Concavity in a coupling for the Bose–Hubbard model on two triangles that share a side

The bonds ⟨ij⟩ are 1–2, 1–3, 2–3, 2–4, 3–4. N bosons have H = −Σ t(bᵢ†bⱼ + bⱼ†bᵢ) + Σ U nᵢ(nᵢ − 1)/2. Bound the lowest eigenvalue E(U) over the whole range given, and at its midpoint the ground-state mean O of dH/dU, which is Σ nᵢ(nᵢ − 1)/2.
  (a) N = 3; t = 3; −1 ≤ U ≤ 3
  (b) N = 3; t = 3; 0 ≤ U ≤ 2

Bounds are rounded outwards (lower ones down, upper ones up). Percentages come from the rounded numbers as printed.

(a) Use the symmetric wavefunction ψ of the N positions, labelled by the sites' occupations. A hop from a site with n bosons then carries a factor n. No off-diagonal element is positive, so by Perron–Frobenius some ground state is nonnegative and has every symmetry. Up to the site permutations (1 4) and (2 3), the amplitudes (with their weights) are ψ₁ on 3000 (2), ψ₂ on 2100 (12), ψ₃ on 2001 (6), ψ₄ on 1200 (12), ψ₅ on 1110 (12), ψ₆ on 1101 (12), ψ₇ on 0300 (2), ψ₈ on 0210 (6). The weight w counts the configurations that share an amplitude, times N!/Π nᵢ!. H is symmetric for the squared norm Σ wψ², and ⟨H⟩ = Σ wψ(Hψ)/Σ wψ². On the amplitudes, H acts as
  (Hψ)₁ = 3Uψ₁ − 18ψ₂
  (Hψ)₂ = −3ψ₁ + (−3 + U)ψ₂ − 3ψ₃ − 6ψ₄ − 6ψ₅
  (Hψ)₃ = −6ψ₂ + Uψ₃ − 12ψ₆
  (Hψ)₄ = −6ψ₂ + Uψ₄ − 6ψ₅ − 6ψ₆ − 3ψ₇ − 3ψ₈
  (Hψ)₅ = −6ψ₂ − 6ψ₄ − 6ψ₆ − 6ψ₈
  (Hψ)₆ = −6ψ₃ − 6ψ₄ − 6ψ₅ − 3ψ₆
  (Hψ)₇ = −18ψ₄ + 3Uψ₇ − 9ψ₈
  (Hψ)₈ = −6ψ₄ − 12ψ₅ − 3ψ₇ + (−6 + U)ψ₈

For any positive ψ, the lowest level is a weighted average of the entry-by-entry ratios Hψ/ψ, as the overlap of ψ with that nonnegative ground state shows. So the least ratio is a lower bound (Barta). Barta's bound at the two ends:
  at U = −1, ψ = (24, 28, 21, 36, 34, 26, 51, 46) gives Hψ = (−576, −667, −501, −855, −816, −624, −1215, −1099) and E ≥ −24
  at U = 3, ψ = (21, 34, 29, 44, 50, 41, 44, 56) gives Hψ = (−423, −714, −609, −918, −1050, −861, −900, −1164) and E ≥ −21
A minimum of linear functions is concave, so in between E lies above the chord through these bounds: E ≥ −23.25 + 0.75U.

The trial state (6, 9, 7, 11, 12, 9, 13, 14) gives
  E ≤ [−1944 − 22032 − 6804 − 34452 − 37152 − 22356 − 8424 − 27972 + (216 + 972 + 294 + 1452 + 1014 + 1176)U]/(72 + 972 + 294 + 1452 + 1728 + 972 + 338 + 1176) = (−161136 + 5124U)/7004,
so −22.500 ≤ E(1) ≤ −22.27. The midpoint's ground state is a trial state at both ends, so E(midpoint ± s) ≤ E(midpoint) ± sO. Thus (−21 + 22.27)/2 ≤ O ≤ (−22.27 + 24)/2, or 0.635 ≤ O ≤ 0.865. Numerically (uncertified) E(1) ≈ −22.289 and O ≈ 0.737, so the range is 31% of |O|.

(b) Now
  (Hψ)₁ = 3Uψ₁ − 18ψ₂
  (Hψ)₂ = −3ψ₁ + (−3 + U)ψ₂ − 3ψ₃ − 6ψ₄ − 6ψ₅
  (Hψ)₃ = −6ψ₂ + Uψ₃ − 12ψ₆
  (Hψ)₄ = −6ψ₂ + Uψ₄ − 6ψ₅ − 6ψ₆ − 3ψ₇ − 3ψ₈
  (Hψ)₅ = −6ψ₂ − 6ψ₄ − 6ψ₆ − 6ψ₈
  (Hψ)₆ = −6ψ₃ − 6ψ₄ − 6ψ₅ − 3ψ₆
  (Hψ)₇ = −18ψ₄ + 3Uψ₇ − 9ψ₈
  (Hψ)₈ = −6ψ₄ − 12ψ₅ − 3ψ₇ + (−6 + U)ψ₈

Barta's bound at the two ends:
  at U = 0, ψ = (29, 37, 29, 47, 47, 37, 60, 60) gives Hψ = (−666, −849, −666, −1086, −1086, −849, −1386, −1386) and E ≥ −1086/47 ≥ −23.11
  at U = 2, ψ = (23, 35, 30, 45, 49, 40, 48, 57) gives Hψ = (−492, −758, −630, −969, −1062, −864, −1035, −1230) and E ≥ −1062/49 ≥ −21.68
The chord gives E ≥ −23.11 + 0.715U.

The trial state (6, 9, 7, 11, 12, 9, 13, 14) gives
  E ≤ [−1944 − 22032 − 6804 − 34452 − 37152 − 22356 − 8424 − 27972 + (216 + 972 + 294 + 1452 + 1014 + 1176)U]/(72 + 972 + 294 + 1452 + 1728 + 972 + 338 + 1176) = (−161136 + 5124U)/7004,
so −22.395 ≤ E(1) ≤ −22.27. The ends then give (−21.68 + 22.27) ≤ O ≤ (−22.27 + 23.11), or 0.590 ≤ O ≤ 0.840. Numerically E(1) ≈ −22.289 and O ≈ 0.737, so the range is 34% of |O|.